# Turning a rounded numerical certificate into a proof: 4 electrons in 3 orbitals of ozone

Ozone (O₃, SMILES O=[O+][O-], with its heavy atoms numbered from the left). Bond lengths in Å: O2–O3 1.24. We keep 4 electrons in 3 localized RHF/def2-SVP orbitals, and freeze the other 20. Filled in the mean field: 1 = s(O3), 2 = p(O3). Empty: 3 = σ*(O2–O3).

H = Σ h_pq E_pq + ½ Σ (pq|rs) (E_pq E_rs − δ_qr E_ps), where E_pq = a†_p↑ a_q↑ + a†_p↓ a_q↓. It is defined by these rounded integrals, in units of 5 millihartree, with h_pq = h_qp and (pq|rs) = (qp|rs) = (rs|pq). Any others are zero.
h11 = −660, h22 = −555, h33 = −391, h13 = −12, h23 = −3
(11|11) = 169, (11|22) = 151, (11|33) = 124, (22|22) = 160, (22|33) = 130, (33|33) = 156
(12|12) = 28, (13|13) = 14, (23|23) = 7
(11|13) = 12, (11|23) = 1, (22|13) = −3, (22|23) = 1, (33|13) = −12
(12|23) = −6

Proved bounds are rounded outwards, and the gaps between them come from the printed numbers. Means, estimates and other approximate numbers below are rounded one at a time, so a list of them can miss its exact total in the last digit, and one that shows as zero may just be small.

Let E be the lowest energy of 4 electrons with total spin 0. A numerical solver can find a sum of squares that nearly equals H − L, but its output is inexact, so it proves nothing as it stands. The aim is to repair it while giving up as little of L as possible. We keep very few digits here, so that the cost of each step shows.

## A trial state

H is small enough to diagonalize numerically, so we use the ground state and its energy to choose a short trial state, allowing up to nine configurations and 30 determinants in all. For an upper bound, mix these configurations, where |220⟩ means a†_1↑ a†_1↓ a†_2↑ a†_2↓ acting on the vacuum, and so on:
φ1 = |220⟩
φ2 = |022⟩
φ3 = |202⟩
The determinant |220⟩ has the energy −2·660 − 2·555 + 169 + 160 + 4·151 − 2·28 = −1553. By the Slater–Condon rules, the lower triangle of ⟨φi|H + 1553|φj⟩ is
φ1: 0
φ2: 14, 483
φ3: 7, 28, 244
Take ψ = 100 φ1 − 3 φ2 − 3 φ3. Then ⟨ψ|H + 1553|ψ⟩ = −5553 and ⟨ψ|ψ⟩ = 10018, so E ≤ −1553 − 5553/10018 ≤ −1553.55.

## The solver's answer

Let e_pqrs = E_pq E_rs − δ_qr E_ps, n_p = E_pp and T_pq = E_pq + E_qp, with numbers in place of subscripts, as in e1123, let N count the electrons, and let S² be the square of their total spin. P_pp = a_p↓ a_p↑ and P_pq = a_q↓ a_p↑ + a_p↓ a_q↑ remove singlet pairs. R_pq = (√2 a_q↑ a_p↑, a_q↓ a_p↑ + a_q↑ a_p↓, √2 a_q↓ a_p↓) removes a triplet pair. Products of vectors are summed over their components. We give the solver a small penalty, refined over three runs, that favours using fewer operators. Here we let the solver use only the P and R and their adjoints. The solver says that H − L ≈ Σ G_XY X†Y + Z, with L = −1553.57, where
Z = (N − 4)(−129.6 − 6.8 n1 + 109.1 n2 − 10.7 n3 + 2.7 T13 + 0.6 T23) + 41.3 S²
vanishes on the states in question. G should be positive semidefinite, which would make the first part a sum of squares. It has these blocks, shown by their lower triangles.

Block 1:
P11: 0.2
P22: 0.2, 0.2
P33: 6.6, 6.1, 239.1
P13: −0.4, −0.4, −14.4, 0.9
P23: 0, 0, −0.6, 0, 0

Block 2:
P11†: 244.3
P22†: 27.8, 3.6
P33†: 7.4, 0.9, 0.2
P12†: 0, 0, 0, 69.3
P13†: 9.6, −5.6, −0.4, 0.2, 107.8
P23†: 0, 0.4, 0, −5.9, 0, 50.3

Block 3:
R12†: 0
R13†: 0.2, 53.4
R23†: −0.1, 0, 2

## What is wrong with it

First, the identity isn't exact. To find the error ε = H − L − Z − Σ G X†Y, put everything in normal order, using
P_pr†P_qs = e_pqrs + e_psrq, halved for each P with two equal indices
R_pr†R_qs = e_pqrs − e_psrq
The adjoints of P and R give the same two-electron terms, along with one-electron terms and constants from their commutators. An operator and its adjoint have the same mean in a real state, so we count them together. For example, here are a few coefficients in H, less those in Z and in each block that has them:
e1113: 24 − 5.4 + 0.8 − 19.2 = 0.2
e1133: 124 + 38.15 − 0.9 − 107.8 − 53.4 = 0.05
e1322: −6 − 5.4 + 11.8 − 0.2 = 0.2
e1333: −24 − 5.4 + 28.8 + 0.8 = 0.2
e2233: 130 − 77.75 − 50.3 − 2 = −0.05
Altogether,
ε = −0.13 − 0.175 E11 − 0.6 E13 + 0.125 E22 + 0.025 E33 + 0.025 e1111 + 0.2 e1113 + 0.05 e1122 + 0.05 e1133 + 0.2 e1322 + 0.2 e1333 − 0.025 e2222 − 0.05 e2233 + 0.025 e3333

Second, an optimal G has eigenvalues at zero, and rounding pushes some of them below it. The blocks' lowest eigenvalues, rounded down and checked exactly, are −0.031, −0.034 and −0.006.

## The crudest repair

The mean of each E is at most 2 in size, and that of each e at most 4. Adding up the sizes of the coefficients gives ε ≥ −0.13 − 2·0.925 − 4·0.825 = −5.28. A block whose lowest eigenvalue is −η is at least −η Σ X†X, and each X†X is at most its largest eigenvalue:
block 1: Σ X†X ≤ 1 + 1 + 1 + 2 + 2 = 7
block 2: Σ X†X ≤ 1 + 1 + 1 + 2 + 2 + 2 = 9
block 3: Σ X†X ≤ 6 + 6 + 6 = 18
So E ≥ −1553.57 − 5.28 − 7·0.031 − 9·0.034 − 18·0.006 = −1559.481.

## Using the number of pairs

That allows every term of ε to be as bad as the limits of 2 and 4 permit, all at once, although its mean in ψ is only about −0.03. A better way is to treat ε like a Hamiltonian. For a fixed number of particles it is a constant plus a sum over pairs, with its one-particle part shared among each particle's partners. So it is at least that constant, plus the number of singlet pairs times the lowest singlet eigenvalue of that two-particle matrix, and the same for triplets. Here the electrons form 3 singlet and 3 triplet pairs, and the 2 holes 1 and 0. With the eigenvalues rounded down,
by electrons, ε ≥ −0.13 − 3·0.067 = −0.331
by holes, ε ≥ 0.07 − 0.2 = −0.13

The same method applies to the sum of the terms −η Σ X†X, whose mean in ψ is about −0.10. By electrons, it is at least −0.414 − 3·0.038 + 3·0.08 = −0.288. By holes, it is at least −0.217 + 0.025 = −0.192. So E ≥ −1553.57 − 0.13 − 0.192 = −1553.892.

## Letting the pair blocks absorb the errors

An error only matters in the directions where G is nearly zero. Elsewhere G can absorb it for nothing. The blocks of P and R are themselves a two-particle matrix for electrons, and those of their adjoints are one for holes. So add ε, and the terms −η Σ X†X of all the other blocks, to one of these before taking its lowest eigenvalues.
With block 1, by electrons, the sum is at least −0.544 − 3·0.035 + 3·0.08 = −0.409.
With blocks 2 and 3, by holes, the sum is at least −0.147 − 0.092 = −0.239.
So E ≥ −1553.57 − 0.239 = −1553.809.
We try the remaining repairs only by holes.

## Raising only the cheap diagonal entries

Adding η to every diagonal entry of a block costs η times the mean of Σ X†X. It may be cheaper to raise only the entries that its negative directions need, and among those to prefer an X†X with a small mean in ψ.
In block 1 the means are about 1.00, 1.00, 0.00, 0.00 and 0.00. Adding 0.02 for P11, 0.08 for P13 and 0.05 for P23 makes it positive.
With these in place of the terms in η, the sum by holes is at least −0.21 − 0.083 = −0.293. So E ≥ −1553.57 − 0.293 = −1553.863.

## Writing out the squares instead

Another way to make a block positive is to write it as explicit squares. Complete the square on its largest diagonal entry, round the coefficients, and repeat until only rounding errors are left. Squares are positive however they are rounded, and what is left of the block joins ε.
block 1: 239|P33 + 0.03 P11 + 0.03 P22 − 0.06 P13|²
With no terms in η, the sum by holes is then at least 0.219 − 1.207 = −0.988. So E ≥ −1553.57 − 0.988 = −1554.558.

## What each repair costs

| repair | loss from L, in millihartree |
| --- | --- |
| adding up the sizes | 29.6 |
| counting pairs | 1.61 |
| absorbing the errors | 1.19 |
| raising only the cheap entries | 1.46 |
| writing out the squares | 4.94 |

## Result

So, rounding outwards, −1553.81 ≤ E ≤ −1553.55 is proved for this Hamiltonian. The window is 0.26 wide (about 1.3 millihartree). Diagonalizing in floating point gives E ≈ −1553.57, which isn't part of the proof.

# The same method for 4 electrons in 3 orbitals of ozone with its O1–O2 and O2–O3 bonds stretched to 1.45 Å

Ozone (O₃, SMILES O=[O+][O-], with its heavy atoms numbered from the left), with its O1–O2 and O2–O3 bonds stretched from 1.24 to 1.45 Å. We keep 4 electrons in 3 localized RHF/def2-SVP orbitals, and freeze the other 20. Filled in the mean field: 1 = s(O3), 2 = p(O3). Empty: 3 = σ*(O2–O3).

H = Σ h_pq E_pq + ½ Σ (pq|rs) (E_pq E_rs − δ_qr E_ps), where E_pq = a†_p↑ a_q↑ + a†_p↓ a_q↓. It is defined by these rounded integrals, in units of 5 millihartree, with h_pq = h_qp and (pq|rs) = (qp|rs) = (rs|pq). Any others are zero.
h11 = −677, h22 = −559, h33 = −449, h13 = −8, h23 = −2
(11|11) = 164, (11|22) = 154, (11|33) = 130, (22|22) = 161, (22|33) = 128, (33|33) = 144
(12|12) = 30, (13|13) = 19, (23|23) = 7
(11|13) = 9, (11|23) = 1, (22|13) = −3, (22|23) = 1, (33|13) = −10
(12|23) = −5

Let E be the lowest energy of 4 electrons with total spin 0.

## A trial state

H is small enough to diagonalize numerically, so we use the ground state and its energy to choose a short trial state, allowing up to nine configurations and 30 determinants in all. For an upper bound, mix these configurations, where |220⟩ means a†_1↑ a†_1↓ a†_2↑ a†_2↓ acting on the vacuum, and so on:
φ1 = |220⟩
φ2 = |022⟩
φ3 = |202⟩
The determinant |220⟩ has the energy −2·677 − 2·559 + 164 + 161 + 4·154 − 2·30 = −1591. By the Slater–Condon rules, the lower triangle of ⟨φi|H + 1591|φj⟩ is
φ1: 0
φ2: 19, 378
φ3: 7, 30, 129
Take ψ = 20 φ1 − φ2 − φ3. Then ⟨ψ|H + 1591|ψ⟩ = −473 and ⟨ψ|ψ⟩ = 402, so E ≤ −1591 − 473/402 ≤ −1592.17.

## The solver's answer

Here we let the solver use only the P and R and their adjoints. The solver says that H − L ≈ Σ G_XY X†Y + Z, with L = −1592.24, where
Z = (N − 4)(−107.5 − 32.5 n1 + 90.5 n2 + 20.9 n3 − 7 T13 − 0.1 T23) + 16.3 S²
vanishes on the states in question. G should be positive semidefinite, which would make the first part a sum of squares. It has these blocks, shown by their lower triangles.

Block 1:
P11: 0.3
P22: 0.3, 0.2
P33: 5.9, 5.4, 125.8
P13: −0.1, −0.1, −2.9, 0.1
P23: 0, 0, 1.1, 0, 0

Block 2:
P11†: 253.2
P22†: 29.7, 4
P33†: 13.1, 1.6, 0.7
P12†: 0, 0, 0, 75.2
P13†: 16.1, −4.9, −0.1, 0.6, 92.4
P23†: 0, 1.1, −1, −0.5, 0, 23.9

Block 3:
R12†: 28.9
R13†: 0.6, 57.2
R23†: −4.5, 0, 0.7

## What is wrong with it

First, the identity isn't exact.
For example, here are a few coefficients in H, less those in Z and in each block that has them:
e1123: 2 + 0.2 − 1.2 − 1.2 = −0.2
e1133: 130 + 19.75 − 0.1 − 92.4 − 57.2 = 0.05
e2222: 80.5 − 78.275 − 0.1 − 2 = 0.125
e2233: 128 − 103.25 − 23.9 − 0.7 = 0.15
e3333: 72 − 8.675 − 62.9 − 0.35 = 0.075
Altogether,
ε = 0.54 − 0.125 E11 − 0.325 E22 + 0.4 E23 − 0.325 E33 − 0.025 e1111 + 0.05 e1122 − 0.2 e1123 + 0.05 e1133 + 0.125 e2222 + 0.15 e2233 + 0.1 e2332 + 0.075 e3333

Second, an optimal G has eigenvalues at zero, and rounding pushes some of them below it. The blocks' lowest eigenvalues, rounded down and checked exactly, are −0.081, −0.074 and −0.001.

## The crudest repair

Adding up the sizes of the coefficients gives ε ≥ 0.54 − 2·1.175 − 4·0.775 = −4.91. A block whose lowest eigenvalue is −η is at least −η Σ X†X, and each X†X is at most its largest eigenvalue:
block 1: Σ X†X ≤ 1 + 1 + 1 + 2 + 2 = 7
block 2: Σ X†X ≤ 1 + 1 + 1 + 2 + 2 + 2 = 9
block 3: Σ X†X ≤ 6 + 6 + 6 = 18
So E ≥ −1592.24 − 4.91 − 7·0.081 − 9·0.074 − 18·0.001 = −1598.401.

## Using the number of pairs

That allows every term of ε to be as bad as the limits of 2 and 4 permit, all at once, although its mean in ψ is only about 0.04. A better way is to treat ε like a Hamiltonian. Here the electrons form 3 singlet and 3 triplet pairs, and the 2 holes 1 and 0. With the eigenvalues rounded down,
by electrons, ε ≥ 0.54 − 3·0.14 − 3·0.167 = −0.381
by holes, ε ≥ 0.14 − 0.262 = −0.122

The same method applies to the sum of the terms −η Σ X†X, whose mean in ψ is about −0.24. By electrons, it is at least −0.684 − 3·0.158 + 3·0.15 = −0.708. By holes, it is at least −0.567 + 0.095 = −0.472. So E ≥ −1592.24 − 0.122 − 0.472 = −1592.834.

## Letting the pair blocks absorb the errors

The blocks of P and R are themselves a two-particle matrix for electrons, and those of their adjoints are one for holes. So add ε, and the terms −η Σ X†X of all the other blocks, to one of these before taking its lowest eigenvalues.
With block 1, by electrons, the sum is at least −0.144 − 3·0.148 − 3·0.017 = −0.639.
With blocks 2 and 3, by holes, the sum is at least −0.427.
So E ≥ −1592.24 − 0.427 = −1592.667.
We try the remaining repairs only by holes.

## Raising only the cheap diagonal entries

In block 1 the means are about 1.00, 1.00, 0.00, 0.00 and 0.00. Adding 0.04 for P11, 0.08 for P22, 0.05 for P13 and 0.12 for P23 makes it positive.
With these in place of the terms in η, the sum by holes is at least −0.32 + 0.069 = −0.251. So E ≥ −1592.24 − 0.251 = −1592.491.

## Writing out the squares instead

block 1: 126|P33 + 0.05 P11 + 0.04 P22 − 0.02 P13 + 0.01 P23|²
With no terms in η, the sum by holes is then at least −0.0026 − 0.569 = −0.5716. So E ≥ −1592.24 − 0.5716 = −1592.8116.

## What each repair costs

| repair | loss from L, in millihartree |
| --- | --- |
| adding up the sizes | 30.8 |
| counting pairs | 2.97 |
| absorbing the errors | 2.14 |
| raising only the cheap entries | 1.26 |
| writing out the squares | 2.86 |

## Result

So, rounding outwards, −1592.50 ≤ E ≤ −1592.17 is proved for this Hamiltonian. The window is 0.33 wide (about 1.7 millihartree). Diagonalizing in floating point gives E ≈ −1592.23, which isn't part of the proof.

# The same method for one empty orbital and two lone pairs of ozone with its O1–O2 and O2–O3 bonds stretched to 2.15 Å

Ozone (O₃, SMILES O=[O+][O-], with its heavy atoms numbered from the left), with its O1–O2 and O2–O3 bonds stretched from 1.24 to 2.15 Å. We keep 4 electrons in 3 localized RHF/def2-SVP orbitals, and freeze the other 20. Filled in the mean field: 1 = s(O3), 2 = p(O3). Empty: 3 = p′(O3).

H = Σ h_pq E_pq + ½ Σ (pq|rs) (E_pq E_rs − δ_qr E_ps), where E_pq = a†_p↑ a_q↑ + a†_p↓ a_q↓. It is defined by these rounded integrals, in units of 5 millihartree, with h_pq = h_qp and (pq|rs) = (qp|rs) = (rs|pq). Any others are zero.
h11 = −677, h22 = −550, h33 = −543, h13 = 1
(11|11) = 158, (11|22) = 154, (11|33) = 152, (22|22) = 161, (22|33) = 144, (33|33) = 159
(12|12) = 31, (13|13) = 31, (23|23) = 8
(22|13) = −1, (33|13) = −1
(12|23) = −1

Let E be the lowest energy of 4 electrons with total spin 1.

## A trial state

H is small enough to diagonalize numerically, so we use the ground state and its energy to choose a short trial state, allowing up to nine configurations and 30 determinants in all. For an upper bound, mix these configurations, where |2↑↑⟩ means a†_1↑ a†_1↓ a†_2↑ a†_3↑ acting on the vacuum, and so on:
φ1 = |2↑↑⟩
φ2 = |↑↑2⟩
The determinant |2↑↑⟩ has the energy −2·677 − 550 − 543 + 158 + 2·154 + 2·152 + 144 − 31 − 31 − 8 = −1603. By the Slater–Condon rules, the lower triangle of ⟨φi|H + 1603|φj⟩ is
φ1: 0
φ2: −1, 125
Take ψ = 100 φ1 + φ2. Then ⟨ψ|H + 1603|ψ⟩ = −75 and ⟨ψ|ψ⟩ = 10001, so E ≤ −1603 − 75/10001 ≤ −1603.00.

## The solver's answer

Here we let the solver use only the P and R and their adjoints. The solver says that H − L ≈ Σ G_XY X†Y + Z, with L = −1603.01, where
Z = (N − 4)(−319.5 + 45.6 n1 + 60.6 n2 + 58.6 n3) + 33.4(S² − 2)
vanishes on the states in question. G should be positive semidefinite, which would make the first part a sum of squares. It has these blocks, shown by their lower triangles.

Block 1:
P22: 80.6
P33: −0.2, 83.6
P13: 0, −0.7, 0

Block 2:
P12: 0
P23: −0.3, 41.4

Block 3:
P11†: 116.8
P22†: 31, 9.2
P33†: 31, 8.2, 8.2
P13†: 0, −1, −0.3, 64.4

Block 4:
P12†: 64.4
P23†: −0.7, 0

## What is wrong with it

First, the identity isn't exact.
For example, here are a few coefficients in H, less those in Z and in each block that has them:
e1122: 154 − 89.5 − 64.4 = 0.1
e1133: 152 − 87.5 − 64.4 = 0.1
e2222: 80.5 − 35.55 − 40.3 − 4.6 = 0.05
e2233: 144 − 102.5 − 41.4 = 0.1
e3333: 79.5 − 33.55 − 41.8 − 4.1 = 0.05
Altogether,
ε = 0.01 − 0.15 E11 − 0.15 E22 − 0.15 E33 + 0.05 e1111 + 0.1 e1122 + 0.1 e1133 + 0.05 e2222 + 0.1 e2233 + 0.05 e3333

Second, an optimal G has eigenvalues at zero, and rounding pushes some of them below it. The blocks' lowest eigenvalues, rounded down and checked exactly, are −0.006, −0.003, −0.029 and −0.008.

## The crudest repair

Adding up the sizes of the coefficients gives ε ≥ 0.01 − 2·0.45 − 4·0.45 = −2.69. A block whose lowest eigenvalue is −η is at least −η Σ X†X, and each X†X is at most its largest eigenvalue:
block 1: Σ X†X ≤ 1 + 1 + 2 = 4
block 2: Σ X†X ≤ 2 + 2 = 4
block 3: Σ X†X ≤ 1 + 1 + 1 + 2 = 5
block 4: Σ X†X ≤ 2 + 2 = 4
So E ≥ −1603.01 − 2.69 − 4·0.006 − 4·0.003 − 5·0.029 − 4·0.008 = −1605.913.

## Using the number of pairs

That allows every term of ε to be as bad as the limits of 2 and 4 permit, all at once, although its mean in ψ is only about 0.01. A better way is to treat ε like a Hamiltonian. Here the electrons form 2 singlet and 4 triplet pairs, and the 2 holes 0 and 1. With the eigenvalues rounded down,
by electrons, ε ≥ 0.01
by holes, ε ≥ 0.61 − 0.6 = 0.01

The same method applies to the sum of the terms −η Σ X†X, whose mean in ψ is about −0.01. By electrons, it is at least −0.177 − 2·0.026 + 4·0.037 = −0.081. By holes, it is at least −0.036 + 0.021 = −0.015. So E ≥ −1603.01 + 0.01 − 0.015 = −1603.015.

## Letting the pair blocks absorb the errors

The blocks of P and R are themselves a two-particle matrix for electrons, and those of their adjoints are one for holes. So add ε, and the terms −η Σ X†X of all the other blocks, to one of these before taking its lowest eigenvalues.
With blocks 1 and 2, by electrons, the sum is at least −0.167 − 2·0.026 + 4·0.037 = −0.071.
With blocks 3 and 4, by holes, the sum is at least 0.574 − 0.579 = −0.005.
So E ≥ −1603.01 − 0.005 = −1603.015.
We try the remaining repairs only by holes.

## Raising only the cheap diagonal entries

In block 1 the means are about 0.00, 0.00 and 1.00. Adding 0.01 for P13 makes it positive.
In block 2 the means are about 1.00 and 0.00. Adding 0.01 for P12 makes it positive.
With these in place of the terms in η, the sum by holes is at least 0.57 − 0.58 = −0.01. So E ≥ −1603.01 − 0.01 = −1603.02.

## Writing out the squares instead

block 1: 83.6|P33 − 0.01 P13|² + 80.6|P22|²
block 2: 41.4|P23 − 0.01 P12|²
With no terms in η, the sum by holes is then at least 0.585 − 0.836 = −0.251. So E ≥ −1603.01 − 0.251 = −1603.261.

## What each repair costs

| repair | loss from L, in millihartree |
| --- | --- |
| adding up the sizes | 14.5 |
| counting pairs | 0.0250 |
| absorbing the errors | 0.0250 |
| raising only the cheap entries | 0.0500 |
| writing out the squares | 1.26 |

## Result

So, rounding outwards, −1603.02 ≤ E ≤ −1603.00 is proved for this Hamiltonian. The window is 0.02 wide (about 0.10 millihartree). Diagonalizing in floating point gives E ≈ −1603.01, which isn't part of the proof.

# The same method for one N–N π bond and one lone pair of isodiazene

Isodiazene (H₂N₂, SMILES [NH2+]=[N-], with its heavy atoms numbered from the left). It lies in the yz plane. Bond lengths in Å: N1–N2 1.19. We keep 4 electrons in 3 localized RHF/cc-pVDZ orbitals, and freeze the other 12. Filled in the mean field: 1 = πx(N1–N2), 2 = py(N2). Empty: 3 = πx*(N1–N2).

H = Σ h_pq E_pq + ½ Σ (pq|rs) (E_pq E_rs − δ_qr E_ps), where E_pq = a†_p↑ a_q↑ + a†_p↓ a_q↓. It is defined by these rounded integrals, in units of 10 millihartree, with h_pq = h_qp and (pq|rs) = (qp|rs) = (rs|pq). Any others are zero.
h11 = −198, h22 = −189, h33 = −174, h13 = 12
(11|11) = 57, (11|22) = 43, (11|33) = 51, (22|22) = 64, (22|33) = 57, (33|33) = 63
(12|12) = 1, (13|13) = 13, (23|23) = 3
(11|13) = 7, (22|13) = −10, (33|13) = −7
(12|23) = −1

Let E be the lowest energy of 4 electrons with total spin 0.

## A trial state

H is small enough to diagonalize numerically, so we use the ground state and its energy to choose a short trial state, allowing up to nine configurations and 30 determinants in all. For an upper bound, mix these configurations, where |↑2↓⟩ means a†_1↑ a†_2↑ a†_2↓ a†_3↓ acting on the vacuum, and so on:
φ1 = |220⟩
φ2 = |022⟩
φ3 = |202⟩
φ4 = |↑2↓⟩ − |↓2↑⟩
The determinant |220⟩ has the energy −2·198 − 2·189 + 57 + 64 + 4·43 − 2·1 = −483. By the Slater–Condon rules, the lower triangle of ⟨φi|H + 483|φj⟩ is
φ1: 0
φ2: 13, 106
φ3: 3, 1, 37
φ4: 0, −28, 2, 114
Take ψ = 100 φ1 − 13 φ2 − 7 φ3 − 3 φ4. Then ⟨ψ|H + 483|ψ⟩ = −19165 and ⟨ψ|ψ⟩ = 10236, so E ≤ −483 − 19165/10236 ≤ −484.87.

## The solver's answer

S_pq = ½ a_p† σ a_q, with σ the Pauli matrices, is a spin vector. The solver says that H − L ≈ Σ G_XY X†Y + Z, with L = −484.87, where
Z = (N − 4)(−91.2 + 10.1 n1 + 33.1 n2 + 31.6 n3 − 7.6 T13) + 0.5 S²
vanishes on the states in question. G should be positive semidefinite, which would make the first part a sum of squares. It has these blocks, shown by their lower triangles.

Block 1:
P11†: 38.9
P22†: 2.1, 0.1
P33†: 4.4, 0.2, 0.5
P13†: 11.4, 0.6, 1.3, 3.3

Block 2:
R13†: 12.3

Block 3:
n1: 0
E13: 0.9, 25.1
n2: 0, −0.1, 0
E31: 0.1, 3.2, 0, 0.4
n3: 0, −0.7, 0, −0.1, 0

Block 4:
E12: 0.2
E21: −0.3, 0.6
E23: −0.7, 1.4, 7.2
E32: −0.1, 0.1, 0.5, 0

Block 5:
S11: 0.9
S13: −3.3, 12
S22: −1, 3.5, 1
S31: 0.4, −1.4, −0.4, 0.2

Block 6:
S12: 0.2
S21: 0.3, 0.7
S23: 1.6, 3.1, 14.8
S32: −0.1, −0.2, −1.1, 0.1

## What is wrong with it

First, the identity isn't exact. To find the error ε = H − L − Z − Σ G X†Y, put everything in normal order, using
P_pr†P_qs = e_pqrs + e_psrq, halved for each P with two equal indices
R_pr†R_qs = e_pqrs − e_psrq
E_qp†E_rs = e_pqrs + δ_qr E_ps
S_qp†S_rs = ¾ δ_qr E_ps − ¼ e_pqrs − ½ e_psrq
For example, here are a few coefficients in H, less those in Z and in each block that has them:
e1113: 14 + 15.2 − 22.8 − 2 − 4.35 = 0.05
e1133: 51 − 41.45 − 3.3 − 12.3 + 6.1 = 0.05
e1221: 1 + 0.5 − 0.8 − 1 + 0.225 = −0.075
e1232: −2 − 1.2 + 1.2 + 2.1 = 0.1
e1331: 13 + 0.5 − 3.3 + 12.3 − 25.5 + 3.05 = 0.05
Altogether,
ε = 0.17 − 0.125 E11 − 0.3 E13 + 0.05 E22 − 0.075 E33 + 0.05 e1113 + 0.05 e1133 − 0.05 e1212 − 0.075 e1221 + 0.1 e1232 + 0.1 e1313 − 0.05 e1322 + 0.05 e1331 + 0.2 e1333 − 0.025 e2222 + 0.15 e2323 + 0.025 e2332 + 0.025 e3333

Second, an optimal G has eigenvalues at zero, and rounding pushes some of them below it. The blocks' lowest eigenvalues, rounded down and checked exactly, are −0.047, 12.3, −0.053, −0.056, −0.055 and −0.024.

## The crudest repair

Adding up the sizes of the coefficients gives ε ≥ 0.17 − 2·0.55 − 4·0.95 = −4.73. A block whose lowest eigenvalue is −η is at least −η Σ X†X, and each X†X is at most its largest eigenvalue:
block 1: Σ X†X ≤ 1 + 1 + 1 + 2 = 5
block 3: Σ X†X ≤ 4 + 2 + 4 + 2 + 4 = 16
block 4: Σ X†X ≤ 2 + 2 + 2 + 2 = 8
block 5: Σ X†X ≤ 0.75 + 1.5 + 0.75 + 1.5 = 4.5
block 6: Σ X†X ≤ 1.5 + 1.5 + 1.5 + 1.5 = 6
So E ≥ −484.87 − 4.73 − 5·0.047 − 16·0.053 − 8·0.056 − 4.5·0.055 − 6·0.024 = −491.5225.

## Using the number of pairs

That allows every term of ε to be as bad as the limits of 2 and 4 permit, all at once, although its mean in ψ is only about 0.09. A better way is to treat ε like a Hamiltonian. Here the electrons form 3 singlet and 3 triplet pairs, and the 2 holes 1 and 0. With the eigenvalues rounded down,
by electrons, ε ≥ 0.17 − 3·0.237 − 3·0.078 = −0.775
by holes, ε ≥ 0.07 − 0.266 = −0.196

The same method applies to the sum of the terms −η Σ X†X, whose mean in ψ is about −0.81. By electrons, it is at least −0.235 − 3·0.238 + 3·0.002 = −0.943. By holes, it is at least −0.636 − 0.178 = −0.814. So E ≥ −484.87 − 0.196 − 0.814 = −485.88.

## Letting the pair blocks absorb the errors

The blocks of P and R are themselves a two-particle matrix for electrons, and those of their adjoints are one for holes. So add ε, and the terms −η Σ X†X of all the other blocks, to one of these before taking its lowest eigenvalues.
With blocks 1 and 2, by holes, the sum is at least −0.566 − 0.346 = −0.912.
So E ≥ −484.87 − 0.912 = −485.782.

## Raising only the cheap diagonal entries

In block 3 the means are about 3.93, 0.04, 3.98, 1.96 and 0.09. Adding 0.06 for n1, 0.02 for n2, 0.05 for E31 and 0.11 for n3 makes it positive.
In block 4 the means are about 0.03, 0.01, 0.01 and 1.96. Adding 0.12 for E12 and 0.05 for E32 makes it positive.
In block 5 the means are about 0.00, 0.02, 0.00 and 1.47. Adding 0.06 for S11 and 0.07 for S22 makes it positive.
In block 6 the means are about 0.03, 0.01, 0.01 and 1.47. Adding 0.06 for S12 and 0.08 for S21 makes it positive.
With these in place of the terms in η, the sum by holes is at least −0.69 − 0.231 = −0.921. So E ≥ −484.87 − 0.921 = −485.791.

## Writing out the squares instead

block 3: 25.1|E13 + 0.04 n1 + 0.13 E31 − 0.03 n3|²
block 4: 7.2|E23 − 0.1 E12 + 0.19 E21 + 0.07 E32|² + 0.34|E21 − 0.48 E12 + 0.01 E32|²
block 5: 12|S13 − 0.28 S11 + 0.29 S22 − 0.12 S31|²
block 6: 14.8|S23 + 0.11 S12 + 0.21 S21 − 0.07 S32|²
With no terms in η, the sum by holes is then at least 0.05996 − 1.002 = −0.94204. So E ≥ −484.87 − 0.94204 = −485.81204.

## What each repair costs

| repair | loss from L, in millihartree |
| --- | --- |
| adding up the sizes | 66.5 |
| counting pairs | 10.1 |
| absorbing the errors | 9.12 |
| raising only the cheap entries | 9.21 |
| writing out the squares | 9.42 |

## Result

So, rounding outwards, −485.79 ≤ E ≤ −484.87 is proved for this Hamiltonian. The window is 0.92 wide (about 9.2 millihartree). Diagonalizing in floating point gives E ≈ −484.87, which isn't part of the proof.